Entropy of a five-state model with exclusions on the square lattice

Each site of the infinite square lattice is in one of the states a, b, c, d, e. Nearest neighbours must form one of the pairs aa, ab, ac, bd, be, cd, dd, in either order. All allowed configurations have weight 1. Bound κ = lim Z^(1/N), where Z sums these weights on a rectangle of N sites with free boundaries. The entropy per site is ln κ.

Bounds are rounded outwards (lower ones down, upper ones up). Gaps and percentages come from the printed numbers.

Let λₙ and μₙ be the growth factors of Z per row on an open strip and on a cylinder, with rows of n sites. Building Z column by column instead uses a matrix S that is symmetric, because the weights are mirror symmetric. Rayleigh's principle for S, with half of a strip as trial vector, gives κ^(n−m) ≥ λₙ/λₘ for odd m < n, and tr Sⁿ gives κⁿ ≤ μₙ for even n (Calkin–Wilf).

Each growth factor is the top eigenvalue of a transfer matrix T. Rows equivalent under spatial symmetry or exchanging a with d form one class, as do those joined by a slash, which continue alike. Entry (i, j) sums the weights of all rows of class j that can follow one of class i. Rows that are forbidden, or that nothing can follow, are left out.

Strip of 1, on a, b, c, e: T = [1 1 1 0; 2 0 0 1; 2 0 0 0; 0 1 0 0] has the characteristic factor x⁴ − x³ − 5x² + x + 2, so λ₁ ≈ 2.6412.
Strip of 2, on aa/ac, ab, be: T = [3 2 0; 3 2 1; 0 2 1] has the characteristic factor x³ − 6x² + 3x + 6, so λ₂ ≈ 5.2015. Closing it changes nothing, so μ₂ = λ₂.
Strip of 3, on aaa, aab, aac, aba, abd, abe, aca, acd, bab, bac, beb, cac, ebe: T = [1 2 2 1 0 0 1 0 1 2 0 1 0; 1 1 1 1 1 1 1 1 0 0 0 0 0; 1 1 1 1 1 0 1 1 0 0 0 0 0; 1 2 2 0 0 0 0 0 2 4 1 2 0; 0 2 2 0 0 0 0 0 2 4 1 2 0; 0 1 0 0 0 0 0 0 2 2 1 0 0; 1 2 2 0 0 0 0 0 2 4 0 2 0; 0 2 2 0 0 0 0 0 2 4 0 2 0; 1 0 0 2 2 4 2 2 0 0 0 0 1; 1 0 0 2 2 2 2 2 0 0 0 0 0; 0 0 0 2 2 4 0 0 0 0 0 0 1; 1 0 0 2 2 0 2 2 0 0 0 0 0; 0 0 0 0 0 0 0 0 2 0 1 0 0] maps (37, 27, 25, 46, 43, 21, 44, 40, 45, 40, 26, 36, 11) to (392, 283, 262, 489, 452, 223, 463, 426, 478, 425, 273, 383, 116), so 262/25 ≤ λ₃ ≤ 426/40. Numerically, λ₃ ≈ 10.583.
Cylinder of 3, on aaa, aab, aac: T = [1 3 3; 1 2 2; 1 2 2] has the characteristic factor x² − 5x − 2, so μ₃ = (5 + √33)/2 ≈ 5.3723.
Cylinder of 4, on aaaa, aaab, aaac, abab, abac, abdb, abdc, abeb, acac, acdc, bebe: T = [1 4 4 2 4 0 0 0 2 0 0; 1 3 3 1 2 1 2 1 1 1 0; 1 3 3 1 2 1 2 0 1 1 0; 1 2 2 2 4 2 4 4 2 2 1; 1 2 2 2 4 2 4 2 2 2 0; 0 2 2 2 4 2 4 4 2 2 1; 0 2 2 2 4 2 4 2 2 2 0; 0 1 0 2 2 2 2 4 0 0 1; 1 2 2 2 4 2 4 0 2 2 0; 0 2 2 2 4 2 4 0 2 2 0; 0 0 0 2 0 2 0 4 0 0 1] maps (20, 19, 18, 32, 30, 31, 29, 17, 28, 27, 10) to (408, 384, 367, 644, 600, 624, 580, 341, 566, 546, 204), so 600/30 ≤ μ₄ ≤ 204/10. Numerically, μ₄ ≈ 20.123.

Each eigenvalue lies between a Rayleigh quotient and the largest ratio (Tv)ᵢ/vᵢ of a positive vector (Collatz–Wielandt), and what follows uses those enclosures unrounded, or the exact values. The table takes the best m, and gives the least gap so far in ln κ over the entropy, Δ ≈ 0.742 per site. The time at n = 5 includes finding μ₅.
n | m | κ ≥ | κ ≤ | gap/Δ | time
2 | 1 | 1.9693 | 2.2807 | 20% | <0.01 s
3 | 1 | 2.0016 | – | 18% | <0.01 s
4 | 3 | 2.0634 | 2.1180 | 3.5% | 0.01 s
5 | 3 | 2.0719 | – | 3.0% | 0.06 s
6 | 5 | 2.0902 | 2.1042 | 0.90% | 0.3 s
7 | 5 | 2.0929 | – | 0.73% | 0.4 s
8 | 7 | 2.0986 | 2.1024 | 0.24% | 11 s

Parity matters here: μ₃^(1/3) = 1.751 is below κ. The trial vector may also weight the states a, b, c, d, e along each side of the strip: (1, 50, 50, 1, 1) lifts √(λ₃/λ₁) from 2.0016 to 2.0556, and (1, 50, 50, 1, 0) lifts √(λ₅/λ₃) from 2.0719 to 2.0995.

Altogether 2.0995 ≤ κ ≤ 2.1024, so 0.7416 ≤ ln κ ≤ 0.7431. Averaging each interaction independently, like Pauling, gives κ ≈ 5 × (12/25)² = 1.1520, whose logarithm lies 81% of Δ below the lower bound.